Lower bounds from smaller clusters, for p p p̄ μ⁻ μ⁻

Five point charges move in continuous three-dimensional space, with H = Σ pᵢ²/2mᵢ + Σᵢ<ⱼ qᵢqⱼ/rᵢⱼ and ħ = 1. Particles 1 to 5 are p, p, p̄, μ⁻, μ⁻, with charges +1, +1, −1, −1, −1 and masses 8.88, 8.88, 8.88, 1, 1 in muon masses, so that energies are in muonic hartree. Only Coulomb forces act, and nothing decays. E is the bottom of the spectrum, at zero total momentum, with identical particles symmetric in space. Labels such as 13 name groups of particles. Bound E by splitting H.

Bounds are rounded outwards (lower ones down, upper ones up). Gaps, and percentages of them, come from the printed numbers.

If H is split into pieces, E is at least the sum of their ground energies. An attraction −g/r with kinetic energy νk²/2, where the momentum k is conjugate to the separation, has the ground energy −g²/(2ν). An isolated pair has ν = 1/mᵢ + 1/mⱼ:
attracting pairs | g | ν | energy alone
13, 23 | 1 | 1/8.88 + 1/8.88 | −2.22
14, 15, 24, 25 | 1 | 1/8.88 + 1 | −0.4494

Drop the repulsions (12, 34, 35, 45) and divide each particle's kinetic energy equally among its attractions. Rounded down, the pairs get ν₁₃ = ν₂₃ = 0.09384; ν₁₄ = ν₁₅ = ν₂₄ = ν₂₅ = 0.5375, so E ≥ −½[2 × 1/0.09384 + 4 × 1/0.5375] ≥ −14.3774. Better, particle 1 gives all to 13; 2 gives all to 23; 3 gives 0.5 to 13 and 0.5 to 23; 4 gives 0.5 to 14 and 0.5 to 24; 5 gives 0.5 to 15 and 0.5 to 25. Then ν₁₃ = ν₂₃ = 0.1689; ν₁₄ = ν₁₅ = ν₂₄ = ν₂₅ = 0.5, and E ≥ −½[2 × 1/0.1689 + 4 × 1/0.5] ≥ −9.9207.

At zero total momentum p₁ can be eliminated, and any combination Σcₙpₙ with cⱼ − cᵢ = 1 (and c₁ = 0) is conjugate to the separation of i and j. A semidefinite program picks
k₁₃ = 0.713p₂ + p₃ + 0.497p₄ + 0.497p₅, ν₁₃ = 0.203
k₁₄ = 0.089p₂ + 0.062p₃ + p₄ + 0.067p₅, ν₁₄ = 0.573
k₁₅ = 0.089p₂ + 0.062p₃ + 0.067p₄ + p₅, ν₁₅ = 0.573
k₂₃ = −0.713p₂ + 0.287p₃ − 0.217p₄ − 0.217p₅, ν₂₃ = 0.203
k₂₄ = −0.089p₂ − 0.027p₃ + 0.911p₄ − 0.023p₅, ν₂₄ = 0.573
k₂₅ = −0.089p₂ − 0.027p₃ − 0.023p₄ + 0.911p₅, ν₂₅ = 0.573
To three decimals, Σνk² is 0.225p₂² + 0.225p₃² + 1.111p₄² + 1.111p₅² + 0.225p₂·p₃ + 0.225p₂·p₄ + 0.225p₂·p₅ + 0.225p₃·p₄ + 0.225p₃·p₅ + 0.225p₄·p₅, and twice the kinetic energy is 0.225p₂² + 0.225p₃² + 1.113p₄² + 1.113p₅² + 0.225p₂·p₃ + 0.225p₂·p₄ + 0.225p₂·p₅ + 0.225p₃·p₄ + 0.225p₃·p₅ + 0.225p₄·p₅. Unrounded, the latter minus the former is positive semidefinite. So E ≥ −½[2 × 1/0.203 + 4 × 1/0.573] ≥ −8.4166.

A triple can also keep part of a repulsion. Each takes a positive part of the kinetic form, which fixes its three ν (rounded here, with their shares of the isolated values; the rest of each is spent in triples that lack that pair). Its energy is at least inf (hφ)/φ for its Hamiltonian h and any φ > 0 (Barta). Here log φ is a polynomial of 255 terms in compactified distances, and Bernstein expansions verify the infimum. With optimized shares:
134 (and likewise 135, 234, 235): potential −0.18/r₁₃ − 0.51/r₁₄ + 0.5/r₃₄, with ν₁₃ = 0.04307 (19%), ν₁₄ = 0.34506 (31%), ν₃₄ = 0.14432 (13%). Its pair 14 alone would have −0.3769, and the triple is above −0.38541.
145 (and likewise 245): potential −0.38/r₁₄ − 0.38/r₁₅ + 0.5/r₄₅, with ν₁₄ = 0.2712 (24%), ν₁₅ = 0.2712 (24%), ν₄₅ = 0.3522 (18%). Its pair 14 alone would have −0.2662, and the triple is above −0.26661.
123: potential −0.64/r₁₃ − 0.64/r₂₃ + 0.74/r₁₂, with ν₁₃ = 0.1362 (60%), ν₂₃ = 0.1362 (60%), ν₁₂ = 0.0176 (7.8%). Its pair 13 alone would have −1.504, and the triple is above −1.51751.
124 (and likewise 125): potential −0.11/r₁₄ − 0.11/r₂₄ + 0.13/r₁₂, with ν₁₄ = 0.1104 (9.9%), ν₂₄ = 0.1104 (9.9%), ν₁₂ < 0.0001. Its pair 14 alone would have −0.05480, and the triple is above −0.05724.
So E ≥ −4 × 0.38541 − 2 × 0.26661 − 1.51751 − 2 × 0.05724 ≥ −3.7069.

From above, 300 correlated Gaussians give E ≤ −2.8065, in ball arithmetic. Relative to that energy:
pieces | E ≥ | gap | seconds
pairs, equal shares | −14.3774 | 412% | –
pairs, tuned shares | −9.9207 | 253% | –
pairs, mixed momenta | −8.4166 | 200% | 0.04
triples | −3.7069 | 32% | 94
Thus −3.7069 ≤ E ≤ −2.8065, from the row for triples. Triples close 84% of the gap that pairs leave.

The rest is uncertified. The triples' own trial energies add up to −3.6571, so up to about 5.5% of their gap comes from bounding them, and the rest from the splitting. With the repulsions dropped, the best triples would give about −8.21. In the Gaussian state the repulsion is 1.42 (12), 1.09 (34, 35) and 0.284 (45), or 50% of the pairs' gap of 5.6101. Each triple's mean in that state exceeds its bound. The last column is the loss, relative to |E|, of the best splitting without that triple and its copies.
triple | mean | excess, over all copies | loss without it
134 (×4) | −0.28938 | 0.38412 | 39%
145 (×2) | −0.17906 | 0.17510 | 7.6%
123 | −1.45255 | 0.06496 | 51%
124 (×2) | 0.08083 | 0.27614 | 3.0%

The relaxations' optimal ⟨1/r⟩, beside the Gaussian state's:
pairs | coupling | pairs' optimum | triples' optimum | Gaussians
12 | +1 | dropped | 0.32 | 1.42
13, 23 | −1 | 4.93 | 2.5 | 3.04
14, 15, 24, 25 | −1 | 1.75 | 0.71 | 0.581
34, 35 | +1 | dropped | 0.12 | 0.543
45 | +1 | dropped | under 0.02 | 0.284